Rydberg blockade on a 17-site patch of the kagome lattice, at detuning Δ = 3

17 atoms sit on a triangular grid of spacing 1 (dots are empty):
   .   .   1   .
 .   2   3   4   .
   .   5   .   6
 7   8   9  10  11
  12   .  13   .
 .  14  15  16   .
   .  17   .   .
A radius of 1.9 blockades 44 pairs. No such pair may be doubly excited. In units of half the Rabi frequency, H = −Σ σˣᵢ − Δk on the allowed configurations, where k counts excited atoms and Δ = 3. Bound the lowest energy E₀.

Bounds, including those on Hψ/ψ, ⟨k⟩ and the cliques' levels, are rounded outwards (lower ones down, upper ones up). Widths come from the printed bounds.

Keeping the blockade only inside the cliques {1,2,3}, {4,5}, {6,9}, {7}, {8,12,14}, {10,11,13}, {15,16,17} enlarges the space, which can only lower the energy. Each clique is then a superatom whose drive grows as √size, with lowest level −(3 + √(9 + 4×3))/2 > −3.792, −(3 + √(9 + 4×2))/2 > −3.562 and −(3 + √(9 + 4×1))/2 > −3.303, so E₀ ≥ −4×3.792 − 2×3.562 − 3.303 = −25.595.

Off-diagonal elements are ≤ 0, so E₀ ≥ min Hψ/ψ for any ψ > 0 (Barta). The N(k) configurations with k excitations leave at most F(k) atoms free to be excited. Take ψ = 1.5ᵏ. Then Hψ/ψ (last column) is lowest for an excited set that leaves the most free:
k | N | such a set | its free atoms | F | −k/1.5 − 3k − 1.5F ≥
0 | 1 | {} | {1…17} | 17 | −25.5
1 | 17 | {1} | {5…17} | 13 | −23.17
2 | 92 | {2,7} | {4,6,9,10,11,13…17} | 10 | −22.34
3 | 196 | {2,4,7} | {9,11,13…17} | 7 | −21.5
4 | 167 | {2,4,7,11} | {9,14,15,16,17} | 5 | −22.17
5 | 54 | {2,4,7,9,11} | {14,16,17} | 3 | −22.84
6 | 10 | {2,4,7,9,11,14} | {16} | 1 | −23.5
7 | 1 | {2,4,7,9,11,14,16} | {} | 0 | −25.67
So this ψ gives E₀ ≥ −25.67. From above, ψ = 5.2ᵏ weights the rows by N×27.04ᵏ, mostly k = 5 (5.1%), k = 6 (25.5%) and k = 7 (68.8%). The unrounded weights give ⟨k⟩ ≥ 6.625, so E₀ ≤ −(3 + 2/5.2)⟨k⟩ ≤ −22.42.

Now let ψ be any function of k. Barta gives E₀ ≥ −23.65 if every ratio r(k) = ψ(k+1)/ψ(k) has F(k)r(k) ≤ 23.65 − 3k − k/r(k−1). Rounding each down:
  r(0) = 23.65/17 → 1.391
  r(1) = (23.65 − 3 − 1/1.391)/13 → 1.533
  r(2) = (23.65 − 6 − 2/1.533)/10 → 1.634
  r(3) = (23.65 − 9 − 3/1.634)/7 → 1.83
  r(4) = (23.65 − 12 − 4/1.83)/5 → 1.892
  r(5) = (23.65 − 15 − 5/1.892)/3 → 2.002
  r(6) = (23.65 − 18 − 6/2.002)/1 → 2.652
and finally 23.65 − 21 − 7/2.652 ≈ 0.010 ≥ 0. This is a tridiagonal eigenproblem with squared off-diagonals (k+1)F(k) = 17, 26, 30, 28, 25, 18, 7. Rayleigh's upper bound replaces F(k) by its mean (k+1)N(k+1)/N(k), giving 17, 2²×92/17 ≈ 21.6, 3²×196/92 ≈ 19.2, 4²×167/196 ≈ 13.6, 5²×54/167 ≈ 8.08, 6²×10/54 ≈ 6.67, 7²×1/10 ≈ 4.90.

Or each excited atom brings its own factor:
atoms | neighbours | factor | true occupation ≈
1, 17 | 1: {2,3,4} | 1.01 | 0.001
7, 11 | 7: {5,8,12} | 2.37 | 0.92
2, 16 | 2: {1,3,5,8} | 2.37 | 0.91
4, 14 | 4: {1,3,5,6,10} | 2.37 | 0.91
6, 12 | 6: {3,4,9,10,11} | 1.01 | <0.0001
3, 15 | 3: {1,2,4,5,6,9} | 0.33 | <0.0001
5, 13 | 5: {2,3,4,7,8,9,10} | 1.01 | <0.0001
8, 10 | 8: {2,5,7,9,12,13,14} | 0.33 | <0.0001
9 | 9: {3,5,6,8,10,12,13,15} | 2.37 | 0.92
Of the 538 configurations, none is worse than the first of these three:
  {3,8,10,15} excited, none free: −12 − 4/0.33 ≥ −24.122
  none excited, all free: −6×1.01 − 7×2.37 − 4×0.33 ≥ −23.970
  {2,4,7,9,11,14,16} excited, none free: −21 − 7/2.37 ≥ −23.954
So E₀ ≥ −24.122, against −25.67 with one factor.

Barta's and Rayleigh's bounds, each optimized separately, with parameters counted after symmetry and widths relative to the 2.12391 that driving provably gains below −21:
  ψ(k), from the two tridiagonal eigenvalues (7 parameters): [−23.6452, −22.4335], 57%
  a factor per excited atom (9 parameters): [−23.9564, −23.1237], 39%
  × a function of k (15 parameters): [−23.2291, −23.1237], 5.0%
  × a factor per free atom (24 parameters, 0.1 s): [−23.1257, −23.1239], 0.085%
  × pair factors at distance 2 in the blockade graph (55 parameters, 0.4 s): [−23.12407, −23.12391], 0.0075%
  eigenvector (all 538 configurations): [−23.12392, −23.12391]

Eigenvectors also give E₀ ≥ −21.5326 at Δ = 2.75 and −24.7346 at 3.25. By concavity in Δ, the ground state's ⟨k⟩ lies between 4(23.12391 − 21.5326) = 6.36524 and 4(24.7346 − 23.12391) = 6.44276. So a measurement finds the one maximum independent set with probability ≥ ⟨k⟩ − 6 ≥ 0.36524 (numerically 0.54).